Spectral gap of a quantum graph with eight vertices and 16 wires

The wires are AB, AE, AF, AH, BC, BD, BG, CE, CG, CH, DE, DF, DG, EF, FH, GH of length 1. The Hamiltonian is −d²/dx², with ψ continuous and outgoing slopes that add up to zero at each vertex, so λ₁ = 0. Bound the gap λ₂. Does deleting a wire raise it or lower it?

Bounds are rounded outwards (lower ones down, upper ones up). Percentages and ratios come from the printed bounds.

The closed walk AHCGDFHGBDEFAECBA uses every wire once, so the graph can be cut open into a ring of length 16: λ₂ ≥ π²/64 ≥ 0.154.

From above, take ψ linear on each wire, with A = 5, B = −5, C = −5, D = 0, E = 5, F = 7, G = −7, H = 0.

wire | ℓ | ∫ψ′² | ∫ψ | ∫ψ²
AB | 1 | 100 | 0 | 25/3
AE | 1 | 0 | 5 | 25
AF | 1 | 4 | 6 | 109/3
AH | 1 | 25 | 5/2 | 25/3
BC | 1 | 0 | −5 | 25
BD | 1 | 25 | −5/2 | 25/3
BG | 1 | 4 | −6 | 109/3
CE | 1 | 100 | 0 | 25/3
CG | 1 | 4 | −6 | 109/3
CH | 1 | 25 | −5/2 | 25/3
DE | 1 | 25 | 5/2 | 25/3
DF | 1 | 49 | 7/2 | 49/3
DG | 1 | 49 | −7/2 | 49/3
EF | 1 | 4 | 6 | 109/3
FH | 1 | 49 | 7/2 | 49/3
GH | 1 | 49 | −7/2 | 49/3
all | 16 | 512 | 0 | 932/3

Its mean is zero, so λ₂ ≤ 512/(932/3) = 384/233 ≤ 1.649.

On all such functions, ∫ψ′² − 1.5∫ψ² has the diagonal (2, 2, 2, 2, 2, 2, 2, 2) and the off-diagonals −1.25 for ℓ = 1. Of its pivots 2.00, 1.22, 0.718, −1.57, 15.6, 3.61, 0.822, 2.18, one is negative, so these functions' gap exceeds 1.5. The rest of a general ψ vanishes at the vertices, adds its energy without a cross term, and costs at least π². By Cauchy–Schwarz, 1/λ₂ ≤ 1/1.5 + 1/π², so λ₂ ≥ 1.302. Dividing the wires into equal elements, the same two arguments give:

length | nodes | lower | upper | width/upper | time
1 | 8 | 1.41 | 1.65 | 15% | 1 ms
1/2 | 24 | 1.452 | 1.508 | 3.7% | 2 ms
1/4 | 56 | 1.460 | 1.474 | 0.95% | 3 ms
1/8 | 120 | 1.4621 | 1.4656 | 0.24% | 8 ms

On a wire of length ℓ, a solution of energy k² is fixed by its end values, which allows an exact count. The number of levels below k² is Σ⌊kℓ/π⌋ plus the number of negative Gaussian pivots of the vertex matrix with diagonal Σ cot kℓ and off-diagonals −1/sin kℓ.

Here every kℓ is below π, so only the pivots count.

k | pivots, A to H | count
1.2094 | 1.51, 0.756, 0.00047, −4891, 6.05, 2.39, 0.00047, 1.49 | 1
1.2095 | 1.51, 0.755, −0.0011, 2019, 6.04, 2.39, −0.0011, 1.49 | 2

The count alone gives 1.46264 ≤ λ₂ ≤ 1.46290, and its lower bound is 9.5 times the first one.

Deleting a wire removes both a connection and some length. The same count is repeated for each wire.

deleted | trial ψ at its vertices | new λ₂ ≥ | new λ₂ ≤ | change of midpoint
AB | 5, −5 | 1.0966 | 1.0967 | −25%
CE | −5, 5 | 1.0966 | 1.0967 | −25%
DF | 0, 7 | 1.2262 | 1.2263 | −16%
DG | 0, −7 | 1.2262 | 1.2263 | −16%
FH | 7, 0 | 1.2262 | 1.2263 | −16%
GH | −7, 0 | 1.2262 | 1.2263 | −16%
AH | 5, 0 | 1.3211 | 1.3212 | −9.7%
BD | −5, 0 | 1.3211 | 1.3212 | −9.7%
CH | −5, 0 | 1.3211 | 1.3212 | −9.7%
DE | 0, 5 | 1.3211 | 1.3212 | −9.7%
AF | 5, 7 | 1.5512 | 1.5513 | +6.0%
BG | −5, −7 | 1.5512 | 1.5513 | +6.0%
CG | −5, −7 | 1.5512 | 1.5513 | +6.0%
EF | 5, 7 | 1.5512 | 1.5513 | +6.0%
AE | 5, 5 | 1.5608 | 1.5609 | +6.7%
BC | −5, −5 | 1.5608 | 1.5609 | +6.7%

Among these, the largest rise is 6.7%, for AE or BC, and the largest fall is 25%, for AB or CE.